Bosons with frustrated hopping on the breathing kagome lattice at fixed chemical potential: moment bootstrap

Each site of the infinite breathing kagome lattice (up and down triangles share corners) holds any number of bosons, n = b†b. A site has 2 up bonds and 2 down bonds.
H = Σ_up (b_i†b_j + h.c.) + 3 Σ_down (b_i†b_j + h.c.) + 4 Σ n_i(n_i − 1) − 7 Σ n_i.
Bound e, the lowest energy per site over all particle numbers.

Bounds and proved ranges are rounded outwards (lower ends down, upper ends up). Gaps come from the rounded bounds.

For a first lower bound, dropping (b_i + b_j)†(b_i + b_j) ≥ 0 from every bond leaves 4n(n − 1) − 15n on each site. For n = 0, 1, 2, … this convex function starts 0, −15, −22, −21, −12, so e ≥ −22.

Trial states give the upper bounds −10.39 from a mean-field product with ⟨n⟩ = 1.70 and |⟨b⟩| = 1.18; −10.70 from a product of clusters of 3 sites.

The bootstrap works with the moments of a large periodic lattice's ground state, which stays a ground state when averaged over the space group, complex conjugation and the global phase. Let 1 be a neighbour of site 0 across an up bond and 2 be a neighbour across a down bond, and average over the choices. Then
e = −7⟨n⟩ + 4⟨b†²b²⟩ + 2⟨b₀†b₁⟩ + 6⟨b₀†b₂⟩.
Minimizing this under constraints that the ground state obeys gives a lower bound. For any operators O, the matrix ⟨O†O′⟩ is positive (positivity), and ⟨[H, O]⟩ = 0 (stationarity). As no O can lower the energy, the matrix G(O, O′) = ½⟨O†[H, O′] + O′†[H, O]⟩ is positive too (stability). For example,
G(b, b) = 7⟨n⟩ − 8⟨b†²b²⟩ − 2⟨b₀†b₁⟩ − 6⟨b₀†b₂⟩
G(b†, b†) = −7 + 9⟨n⟩ + 8⟨b†²b²⟩ + 2⟨b₀†b₁⟩ + 6⟨b₀†b₂⟩
G(n, n) = −2⟨b₀†b₁⟩ − 6⟨b₀†b₂⟩
G(b², b²) = 6⟨b†²b²⟩ − 16⟨b†³b³⟩ − 4⟨b₀†²b₀b₁⟩ − 12⟨b₀†²b₀b₂⟩
G(b†b², b†b²) = −⟨b†²b²⟩ − 17⟨b†³b³⟩ − 8⟨b†⁴b⁴⟩ − 4⟨b₀†²b₀b₁⟩ − 12⟨b₀†²b₀b₂⟩ − 2⟨b₀†³b₀²b₁⟩ − 6⟨b₀†³b₀²b₂⟩
G(b†², b†²) = −12 + 72⟨n⟩ + 90⟨b†²b²⟩ + 16⟨b†³b³⟩ + 8⟨b₀†b₁⟩ + 24⟨b₀†b₂⟩ + 4⟨b₀†²b₀b₁⟩ + 12⟨b₀†²b₀b₂⟩
G(b, b†b²) = −⟨b†²b²⟩ − 8⟨b†³b³⟩ − 2⟨b₀†²b₀b₁⟩ − 6⟨b₀†²b₀b₂⟩

The first rung is positivity for the operators 1, b₀², b₀³, and b, b† and n on site 0 and its 4 neighbours. Later rungs add stationarity and stability, which grow with the moments in use, and these groups of operators with their adjoints (not counting any that the first rung has):
hops (8 operators): b_i†b_j, n_j on bonds at site 0
far (44 operators): b within three steps
two-step (28 operators): b_i†b_k for two-step paths that contain site 0, other than the hops
cubics (42 operators): b_i, n_i b_i, n_i b_j, b_i†b_j² on the hops' bonds
pairs (17 operators): b_i², b_i b_j there
quartics (25 operators): b_i†²b_i², b_i†²b_i b_j, n_i n_j there
integers: ⟨O†(n₀ − m)(n₀ − m − 1)O′⟩ is positive, for m = 0…3 and O of degree 2 or less
Each dual certificate is checked in interval arithmetic. Its residual is controlled by a priori bounds ⟨b†ᵏbᵏ⟩ ≤ 2.9, 5.4, 8.7, 14, … for k = 1, 2, …, which follow from G(bᵏ, bᵏ) ≥ 0.

Each row keeps the earlier constraints. Where there was a choice, the first column shows the gap that each candidate would leave, and the best was taken. Gaps to −10.70 are relative to the size of the best trial state's hopping energy, which is 5.65.
gap if added | added | moments | largest matrix | e ≥ | gap | seconds (other candidates excluded)
– | first rung | 11 | 6 | −14.07 | 60% | 0.02
– | stationarity and stability | 22 | 6 | −14.07 | 60% | 0.02
hops 27%, far 60%, two-step 45%, cubics 38%, pairs 60%, quartics 53%, integers 58% | hops | 114 | 14 | −12.22 | 27% | 0.03
far 27%, two-step 20%, cubics 24%, pairs 26%, quartics 21%, integers 27% | two-step | 232 | 42 | −11.85 | 20% | 0.1
far 20%, cubics 17%, pairs 18%, quartics 14%, integers 20% | quartics | 510 | 67 | −11.50 | 14% | 0.4
far 14%, cubics 13%, pairs 14%, integers 14% | cubics | 842 | 67 | −11.42 | 13% | 1
far 12%, pairs 13%, integers 12% | integers | 864 | 67 | −11.39 | 12% | 2
far 12%, pairs 12% | far | 1563 | 67 | −11.37 | 12% | 6
– | pairs | 1563 | 67 | −11.37 | 12% | 8
The last rung has 215 stationarity equations. Its gap is 19% without stability, 17% without hops, 17%* without quartics, 17% without two-step, 14% without cubics and still 12% without any one of integers, far, stationarity or pairs. An asterisk means that the solver stalled short of the optimum, and the entry is the best that was certified with those constraints or some of them.

Some optimal moments of the first and last rungs follow. They are uncertified, and quantities at an optimum use their unrounded values. Extremizing a moment on the last rung, with the energy held below the best trial state's, proves a range for it. A dash marks a first-rung moment that isn't in e, or a range that wasn't calculated.
moment | first rung | last rung | proved range
⟨n⟩ | 1.88 | 1.76 | 1.41 to 2.03
⟨b†²b²⟩ | 1.64 | 1.73 | 0.93 to 2.43
⟨b₀†b₁⟩ | −0.94 | −0.71 | −0.83 to −0.30
⟨b₀†b₂⟩ | −0.938 | −0.758 | –
⟨n₀n₁⟩ | – | 3.034 | –
⟨b†³b³⟩ | – | 0.638 | –
At the last optimum, G(b, b†b²)² ≤ G(b, b) G(b†b², b†b²) reads 1.02² ≤ 4.43 × 6.35. The bounds leave open whether the density is exactly 2. Maximizing e under the same constraints, with no trial state, gives e ≤ −8.07. In all, −11.37 ≤ e ≤ −10.70. Fitted to the last rung's moments, the operator A ≈ b₀ + 0.36n₀b₀ + 0.38 Σ_up b_j + 0.57 Σ_down b_j − 0.17n₀ Σ_up b_j − 0.057n₀ Σ_down b_j + 0.22 Σ_up n_j b_j + 0.47 Σ_down n_j b_j has ⟨A†A⟩ = 0.037 before rounding, against 1.8 for its first term alone, so its square is a nearly tight constraint.

With stationarity, stability, hops, two-step and quartics added, at other chemical potentials:
coefficient of Σ n | e ≥ | trial state's e | ⟨n⟩
−3 | −5.53 | −4.94 | 0.83 to 1.55
−5 | −8.25 | −7.54 | 1.07 to 1.82
−9 | −15.27 | −14.41 | 1.58 to 2.34
−11 | −19.54 | −18.62 | 1.84 to 2.59